The magnetization curve of the spin-(3/2, ½, ½, ½, 3/2) Heisenberg chain of linked pentagons

Each cell n ∈ ℤ has spins aₙ, bₙ, cₙ, dₙ and fₙ of lengths 3/2, ½, ½, ½ and 3/2 (ħ = 1), and

H = H₀ − h Sᶻ_total, with H₀ = Σₙ [aₙ·bₙ + bₙ·dₙ + dₙ·fₙ + aₙ·cₙ + cₙ·fₙ + fₙ·aₙ₊₁].

Bound M, the ground state's Sᶻ per cell, for h ≥ 0.

Bounds on energies, M and h are rounded outwards (lower ones down, upper ones up). Widths come from the printed bounds.

Let e(h) be the ground-state energy per cell. At h = 3.2, the translates of

K = a₁·b₁ + b₁·d₁ + d₁·f₁ + a₁·c₁ + c₁·f₁ + f₁·a₂ − 1.25 aᶻ₁ − 1.95 aᶻ₂ − 3.2 bᶻ₁ − 3.2 cᶻ₁ − 3.2 dᶻ₁ − 3.2 fᶻ₁

add up to H. The lowest sectors of K begin at −10.710 for total Sᶻ = 2 (63 states), −11.024 for 3 (38), −10.964 for 4 (18) and −10.330 for 5 (6). So e(3.2) ≥ −11.024.

Below, L ≤ e comes in the same way from clusters of up to nine spins, with optimized weights. These are separate certificates, which are not printed, and L(3.2) = −10.885 improves on the bound from K. A matrix-product state with ⟨H₀⟩ ≤ ε and magnetization m (both rounded safely) gives e ≤ U = ε − hm, rounded up. Reversing all spins shows that M ≥ 0 for h > 0. A ground state at h is a trial state at h′, so (h′ − h)M ≤ U(h) − L(h′), and the best h′ on each side gives the last column. A cluster certificate proves M = 4.5 for h > 4.976.

h | ε | m | U | L | proved M
0 | −6.9421 | 0 | −6.9421 | −7.057 | within ±0.38
0.4 | −6.9103 | 0.1506 | −6.9705 | −7.102 | 0 to 0.63
0.8 | −6.7662 | 0.3841 | −7.0734 | −7.244 | 0.02 to 0.99
1.2 | −6.3708 | 0.7733 | −7.2987 | −7.469 | 0.24 to 1.36
1.6 | −5.7922 | 1.1891 | −7.6947 | −7.887 | 0.56 to 1.72
2 | −5.2047 | 1.5193 | −8.2433 | −8.386 | 0.96 to 2.07
2.4 | −4.3011 | 1.9309 | −8.9352 | −9.07 | 1.37 to 2.44
2.8 | −3.3033 | 2.315 | −9.7853 | −9.92 | 1.78 to 2.75
3.2 | −2.3305 | 2.6396 | −10.7772 | −10.885 | 2.14 to 3.08
3.6 | −1.0372 | 3.0201 | −11.9095 | −12.006 | 2.56 to 3.43
4 | 0.4827 | 3.4193 | −13.1945 | −13.293 | 2.97 to 3.65
4.4 | 1.54 | 3.6693 | −14.6049 | −14.653 | 3.27 to 4.00
4.8 | 3.3932 | 4.0714 | −16.1495 | −16.203 | 3.74 to 4.38
5.2 | 5.5 | 4.5 | −17.9 | −17.9 | 4.5

The trial magnetization rises at every step of this grid until it saturates.

At h = 2.4, the rows 2 and 3.2 give (−8.386 + 8.9352)/0.4 ≤ M ≤ (−8.9352 + 10.885)/0.8. That interval depends on the cluster (a run of sites in the order a₁, b₁, c₁, d₁, f₁, a₂, …) as follows.

best of up to three clusters of each length, by the sum of both L | L(2) | L(3.2) | M(2.4) | width, as a part of saturation | time
a₁…a₂ | −8.72 | −11.024 | 0.53 to 2.62 | 46% | 0.2 s
a₁…b₂ | −8.47701 | −10.958 | 1.14 to 2.53 | 31% | 0.3 s
a₁…c₂ | −8.433 | −10.912 | 1.25 to 2.48 | 27% | 0.9 s
first table (up to 9 spins) | −8.386 | −10.885 | 1.37 to 2.44 | 24% | 1 s

The rounded table can't prove an exactly flat plateau, but it limits how wide one can be. A state of magnetization M has ⟨H₀⟩ ≥ L + hM for every row of the first table. To be a ground state it must lie at or below every trial energy, which is possible only between the fields listed here for chosen values of M.

M | ⟨H₀⟩ ≥ | lowest h | highest h
1/2 | −6.844 | (−6.844 + 6.9421)/0.5 ≥ 0.19 | (−5.7922 + 6.844)/(1.1891 − 0.5) ≤ 1.53
3/2 | −5.386 | (−5.386 + 6.3708)/(1.5 − 0.7733) ≥ 1.35 | (−4.3011 + 5.386)/(1.9309 − 1.5) ≤ 2.52
5/2 | −2.885 | (−2.885 + 4.3011)/(2.5 − 1.9309) ≥ 2.48 | (−1.0372 + 2.885)/(3.0201 − 2.5) ≤ 3.56
7/2 | 0.747 | (0.747 + 1.0372)/(3.5 − 3.0201) ≥ 3.71 | (3.3932 − 0.747)/(4.0714 − 3.5) ≤ 4.64